Anharmonic zero-point energy of HNS

In dimensionless normal coordinates q ∈ ℝ³, without rotational and Coriolis terms, model HNS by H = Σωᵢ(pᵢ² + qᵢ²)/2 + V₃ + V₄ + 4Σqᵢ⁶, with pᵢ = −i∂ᵢ. In cm⁻¹, ω₁ = 3312 (N–H stretch), ω₂ = 1223 (bend) and ω₃ = 1077 (N–S stretch), and

V₃ = −415q₁³ + 321q₁q₂² − 230q₁q₂q₃ + 47q₁q₃² − 41q₂³ − 56q₃³,
V₄ = 63q₁⁴ − 186q₁²q₂² + 122q₁²q₂q₃ − 20q₁²q₃² + 17q₂⁴ − 24q₂³q₃ + 16q₂²q₃² + 4.7q₃⁴.

These are the leading terms, rounded, of a fit to B3LYP/def2-TZVPP gradients, and the sextic wall is added by hand. Bound the lowest eigenvalue E. All claims are about this model, not about experiment.

Bounds, including any figure marked "at least", are rounded outwards (lower ones down, upper ones up), and the threshold for t is rounded up. Widths and percentages come from the printed numbers.

The wall is needed. Without it, the potential along q = t(1, 1, 0) is 2267.5t² − 135t³ − 106t⁴, negative beyond t = 4.04, so a wave packet moved out there has arbitrarily low energy.

The harmonic ground state has energy 2806, plus ¾(63 + 17 + 4.7) + ¼(−186 − 20 + 16) = 16.025 from V₄ and 22.5 from the wall. So E ≤ 2844.525. At second order, V₃'s mean slopes lower this by 438.5²/6624 + 61.5²/2446 + 84²/2154 = 33.85, and its three-quantum states by 19.82 (13.00 from q₁³). The result, 2790.86, is no bound.

For polynomials Wᵢ(q), ‖(∂ᵢ + Wᵢ)ψ‖² ≥ 0 says that pᵢ² ≥ ∂ᵢWᵢ − Wᵢ². So E ≥ L if the potential plus Σωᵢ(∂ᵢWᵢ − Wᵢ²)/2 − L is a sum of squares. A semidefinite program finds W and a Gram matrix of size 20, which are then made exact and checked. The slack is the distance from L to the best upper bound, 2795.04, relative to the 49.5 by which the harmonic state lies above that.

terms in Wᵢ | coefficients | L | slack | time
linear | 12 | 2008.3 | 1590% | 100 ms
linear, and qᵢ², qᵢ³ | 18 | 2387.2 | 824% | 90 ms
any quadratic (without qᵢ³) | 30 | 2353.3 | 892% | 100 ms
cubic in qᵢ and one other mode | 48 | 2725.6 | 140% | 100 ms
any cubic | 60 | 2781.6 | 27% | 200 ms

Ritz's method gives E ≤ 2811.66 with up to 2 quanta (10 states), 2795.50 with up to 4 quanta (35 states), 2795.12 with up to 6 quanta (84 states) and 2795.04 with up to 14 quanta (680 states).

The last certificate's largest terms are

W₁ ≈ 0.995q₁ − 0.121q₁² − 0.096 + 0.047q₂² − 0.032q₂q₃
W₂ ≈ 0.994q₂ + 0.127q₁q₂ − 0.067q₁²q₂ − 0.051q₁q₃ − 0.034
W₃ ≈ 1.011q₃ − 0.053q₁q₂ − 0.049 − 0.049q₃² + 0.028q₁²q₂

To first order, −415q₁³ calls for 3·(−415)/9936 = −0.13 as the coefficient of q₁² in W₁; the optimum has −0.12. The dual program is a relaxation: it minimizes the energy over moments of q that obey just these inequalities. The next table gives the fall in L when one Wᵢ alone is kept linear, and uncertified moments for linear W / cubic W / the best Ritz state.

mode | loss | ⟨q⟩ | ⟨q²⟩ | ⟨q⁴⟩
1 (3312) | 280 | −0.086 / 0.131 / 0.124 | 0.664 / 0.544 / 0.531 | 5.83 / 0.84 / 0.87
2 (1223) | 22 | 0.036 / 0.049 / 0.047 | 1.049 / 0.505 / 0.498 | 11.44 / 0.77 / 0.73
3 (1077) | 26 | 0.014 / 0.071 / 0.067 | 0.830 / 0.495 / 0.487 | 4.09 / 0.73 / 0.70

Of the first row's slack, the second row (one-mode terms) removes 48%, and the fourth (those and pairs of modes) 91%. For this model of HNS, 2781.6 ≤ E ≤ 2795.04, a width of 0.48% of E. The harmonic value 2806 is too high by at least 10, and the second-order one is not excluded. With the wall raised from 4, the same methods give [2810, 2837] (width 27) at 12 and [2891, 2945] (width 54) at 40.

Gaps and ratios use the printed bounds unless stated. Intermediate decimals and uncertified values are each rounded from full precision, but the second-order result uses the printed terms. The final lower bound is the row 'any cubic', and needs its whole certificate, not just the terms printed.